Relaxation rate of a birth–death process with inflow

A count n = 0, 1, 2, … rises by one at rate b(n) = 4 (inflow) and falls by one at rate d(n) = 0.25n + 8n/(n + 3) (decay + Michaelis–Menten removal). Bound the generator's gap Δ, with no cut-off on n.

Bounds are rounded outwards (lower ones down, upper ones up), and the constant B in Hardy's inequality is rounded up. Percentages come from the printed bounds.

For any observable f, the differences f(n+1) − f(n) decay under a tridiagonal matrix whose row n is −d(n), a(n) = b(n) + d(n+1), −b(n+1). Constants drop out, so its lowest level is Δ. A positive trial vector with successive ratios v(n) gives Chen's Barta-type bound Δ ≥ inf κ(n), κ = a(n) − d(n)/v(n−1) − b(n+1)v(n).
With v = 1, κ = (n² + 7n + 108)/[4(n + 3)(n + 4)], and runs 2.25, 1.45, 1.05, 23/28, 19/28, 7/12, …. Its infimum is the limit n → ∞, so Δ ≥ 1/4.
With v = 6/5, κ = (5n³ + 129n² + 238n + 2088)/[120(n + 3)(n + 4)], and runs 1.45, 1.025, 13/15, 683/840, 113/140, 0.825, 77/90, …. Its least value is at n = 4, so Δ ≥ 113/140.

From π(n+1)/π(n) = b(n)/d(n+1), the equilibrium π runs 0.11, 0.19, 0.21, 0.18, 0.13, 0.082, 0.048, 0.026, 0.013, 0.0064, 0.0030, …, with median 2. Hardy's inequality gives Δ ≥ 1/(4B), where B is the largest product of a tail's probability and the resistance Σ1/(πb) between it and the median. From the unrounded π, the largest on each side are 0.3045 × 1.283 for n ≤ 1 and 0.1801 × 4.559 for n ≥ 5. So Δ ≥ 1/(4 × 0.822) ≥ 0.304.

To force κ ≥ x, take p(n) = b(n+1)v(n) from the pivots p(n) = a(n) − x − b(n)d(n)/p(n−1):
n | b | d | a | p at x = 0.88, rounded down | at 0.9, up
0 | 4 | 0 | 6.25 | 5.37 | 5.35
1 | 4 | 2.25 | 7.7 | 5.14 | 5.12
2 | 4 | 3.7 | 8.75 | 4.99 | 4.96
3 | 4 | 4.75 | 67/7 | 4.88 | 4.85
4 | 4 | 39/7 | 10.25 | 4.8 | 4.76
5 | 4 | 6.25 | 65/6 | 4.74 | 4.69
6 | 4 | 41/6 | 11.35 | 4.7 | 4.63
7 | 4 | 7.35 | 130/11 | 4.68 | 4.57
8 | 4 | 86/11 | 12.25 | 4.68 | 4.51
9 | 4 | 8.25 | 329/26 | 4.72 | 4.44
10 | 4 | 225/26 | 365/28 | 4.82 | 4.34
11 | 4 | 253/28 | 13.4 | – | 4.18
12 | 4 | 9.4 | 13.75 | – | 3.86
13 | 4 | 9.75 | 479/34 | – | 3.09
14 | 4 | 343/34 | 173/12 | – | 0.458
15 | 4 | 125/12 | 280/19 | – | −77.1
As p(10) ≥ (6/5)b(11), continue with v = 6/5. Then κ(11 + j) − 0.88 ≥ (25j³ + 942j² + 9143j + 23970)/[600(j + 14)(j + 15)] ≥ 0, so Δ ≥ 0.88. The pivot −77.1 shows that a finite block has a level at or below 0.9, so Δ ≤ 0.9.

The same two tests, with x optimized:
pivots kept | tail v | Δ ≥ | Δ ≤ | width over the best upper bound | seconds
3 | 7/6 | 0.8078 | 2.71 | 213% | 0.06
7 | 6/5 | 0.867 | 1.20 | 37% | 0.05
10 | 8/7 | 0.8896 | 0.964 | 8.3% | 0.07
13 | 9/8 | 0.89111 | 0.905 | 1.6% | 0.07
16 | 10/9 | 0.891430 | 0.8932 | 0.20% | 0.06
20 | 11/10 | 0.891470 | 0.891534 | 0.0072% | 0.06
23 | 11/10 | 0.891471 | 0.891476 | <0.001% | 0.08

So 0.891471 ≤ Δ ≤ 0.891476, a width of under 0.001% of the upper bound. Hardy reaches 34% of that bound, and v = 6/5 reaches 91%. The test function n has ⟨b⟩/Var n ≈ 4.000/4.097, about 1.10 times that bound (uncertified).